Two spin-½ fermions in a triple well, in one dimension

Two spin-½ fermions (ħ = m = 1) move in the continuum on the whole line, in the potential v(x) = −4.5 exp(−(x + 3)²/0.5625) − 4 exp(−x²/0.5625) − 4 exp(−(x − 3)²/0.5625). They have the Rydberg-dressed repulsion w(r) = 2/[1 + r⁶]. E is the lowest singlet, and E′ the lowest triplet.

Bounds, including those on v and orbital energies, are rounded outwards (lower ones down, upper ones up). Gaps come from the printed numbers.

Cutting the line at ±7 with Neumann conditions can only lower E, and v ≥ −0.001 outside. With one or two particles out there, their repulsion dropped and the rest bounded as below, the energy is at least −2.836 − 0.001 = −2.837 or −2 × 0.001 = −0.002. So a lower bound for |x| < 7 holds on the whole line, up to −2.837.

Inside the cuts, orbitals 1 to 3 have energies of at least −2.836, −2.469, −2.430. Dropping w gives E ≥ −2 × 2.836 = −5.672.

A preliminary trial state gives E ≤ −5.29. Bazley's inequality w ≥ P[P(w + c)⁻¹P]⁻¹P − c holds for any projection P and shift c > 0. If P keeps the orbital products with energy under the cutoff −5.29 + c, all others stay at or above −5.29, and a finite matrix gives the bound. For the orbitals (1,1) alone, ⟨w⟩ ≈ 1.738 would become 1/1.040 − 0.02 ≈ 0.942 at c = 0.02. The cutoff −5.27 keeps (1,1) and (1,2), where 1/(w + 0.02) ≈ [[1.040, −1.701], [−1.701, 45.039]]. From unrounded entries and orbital energies, H becomes [[−4.667, 0.039], [0.039, −5.301]], which gives −5.304. The final trial state's main configurations in the first eight orbitals have these uncertified weights.
orbitals | energy | in that matrix's lowest state | in the final trial state
(1,2) | −2.836 − 2.469 = −5.305 | 0.9963 | 0.9759
(1,3) | −2.836 − 2.430 = −5.266 | left out | 0.0203
(1,1) | −2 × 2.836 = −5.672 | 0.0037 | 0.0028
(2,3) | −2.469 − 2.430 = −4.899 | left out | 0.0004
(2,2) | −2 × 2.469 = −4.938 | left out | 0.0003
all others | – | under 0.0005 | 0.0003

Rayleigh–Ritz with walls at ±7 gives upper bounds, and gaps are relative to w's effect, 0.372.
c | cutoff | Neumann states | lower | upper | gap | time
0.02 | −5.27 | 2 | −5.3035 | −5.2957 | 2.1% | 70 ms
2 | −3.29 | 7 | −5.30014 | −5.29958 | 0.15% | 60 ms
5 | −0.29 | 38 | −5.299937 | −5.299855 | 0.022% | 70 ms
10 | 4.71 | 125 | −5.299917 | −5.299897 | 0.0054% | 0.10 s
So −5.299917 ≤ E ≤ −5.299897. Removing one particle leaves one particle in [−2.83584, −2.83583], costing 2.464057 to 2.464087.

The same method encloses the other state.
state | bound without w (inside the cuts) | main orbitals and weight | lower | upper | minus E
lowest triplet | −5.305 | (1,2), 98% | −5.299679 | −5.299667 | [0.000218, 0.000250]

Other repulsions give:
w | E | E′ − E
0.2/[1 + r⁶] | [−5.49906, −5.49904] | [0.19495, 0.19498]
0.5/[1 + r⁶] | [−5.30841, −5.30840] | [0.00520, 0.00522]
1/[1 + r⁶] | [−5.30265, −5.30264] | [0.00076, 0.00079]
3/[1 + r⁶] | [−5.29806, −5.29804] | [0.00009, 0.00012]